Stretching zero-point energy of CdF₂

Consider the 2 bonds of CdF₂, leaving out all other motion: 1 and 2 are Cd–F (1.928 Å, a = 1.73 Å⁻¹). With Δrᵢ a bond's extension and aᵢ its Morse parameter, let xᵢ = aᵢΔrᵢ ∈ ℝ, pᵢ = −i∂/∂xᵢ and yᵢ = 1 − exp(−xᵢ). Wilson's kinetic matrix and B3LYP/def2-TZVPP force constants, rounded and without couplings under 0.4%, give symmetric matrices g and f. In cm⁻¹, H = p·gp + y·fy, with

p·gp = 3.1(p₁² + p₂²) − 0.89p₁p₂,
y·fy = 28100(y₁² + y₂²) − 1800y₁y₂.

Bound its lowest eigenvalue E. All claims are about this model, not about experiment.

Bounds, including any figure marked "at least" or "at most", are rounded outwards (lower ones down, upper ones up); within lower bounds, ε and d·η/2 are rounded up, and the bonds' energies down. The percentages below come from the printed numbers.

Uncoupled, each bond would be a Morse oscillator with energy √(gᵢᵢfᵢᵢ) − gᵢᵢ/4, in all 2·294.3690 = 588.7380. Since |2gᵢⱼpᵢpⱼ| ≤ ε(gᵢᵢpᵢ² + gⱼⱼpⱼ²) for ε = |gᵢⱼ|/√(gᵢᵢgⱼⱼ), and likewise for f, paying for the cross terms leaves the shares (0.856, 0.856) of the gᵢᵢ and (0.967, 0.967) of the fᵢᵢ. So E ≥ 2·267.86 = 535.72, and with one quantum in bond 1 the next level is at least 1067.46.

Completing a square with any vector field F(x) gives p·gp ≥ div F − F·g⁻¹F. Take F = N(y − η) for a matrix N with diagonal d, so that div F = Σdᵢ(1 − yᵢ), and put η = f⁻¹d/2. What remains is a quadratic form, and

E ≥ tr N − d·η/2 whenever f − Nᵀg⁻¹N ⪰ 0.

For N = diag(268.7, 268.7) that matrix has the pivots 4320, 12.3, and E ≥ 537.4 − 1.33. The choice N = √(gf) makes the matrix vanish. Its trace is half the sum of the harmonic frequencies 537.5, 641.3, which before their rounding is at least 589.3625. It has d = (294.68, 294.68) and η = (0.00542, 0.00542), whose unrounded values give d·η/2 ≤ 1.5963. A rounded version that passes the test exactly is N = [294.68, −25.95; −25.95, 294.68], which gives 587.7637.

From above, take the product of exp(−bᵢ(1 − mᵢ)xᵢ + bᵢyᵢ), with b = (95.21, 95.21) and means ⟨y⟩ = m = (0.00543, 0.00543). Its energy is 293.548 (kinetic) + 293.534 (variances) + 1.604 (m·fm). Ritz's method multiplies it by polynomials in y. Each distance below is to the best opposite bound, 587.767921 or 587.767923, relative to the anharmonic correction 1.5963.

method | bound | distance | time
N diagonal | ≥ 536.07 | 3240% | 20 ms
N full (4 entries) | ≥ 587.7662 | 0.11% | 2 ms
degree 0 (1 function) | ≤ 588.69 | 58% | 10 ms
degree 2 (6 functions) | ≤ 587.7725 | 0.29% | 10 ms
degree 4 (15 functions) | ≤ 587.767948 | 0.0017% | 10 ms
degree 6 (28 functions) | ≤ 587.767923 | 0.00013% | 10 ms

Temple's inequality, with the variance 0.0002367 at degree 6 and the next level's bound 1067.46, gives E ≥ 587.767921. That beats the full N. So 587.767921 ≤ E ≤ 587.767923 for CdF₂, and the uncoupled value is too high by at least 0.97.

Relative to the diagonal, bonds 1 and 2 are coupled by −0.144 in g and −0.032 in f, and their y's have correlation −0.056 in the Ritz state. Ignoring it costs at most 52 from below (N diagonal) and at most 0.93 from above (a product).

Gaps and ratios use the printed bounds unless stated. Intermediate decimals and uncertified values are each rounded from full precision. The final lower bound is from Temple's inequality. The rounded N that is printed proves less.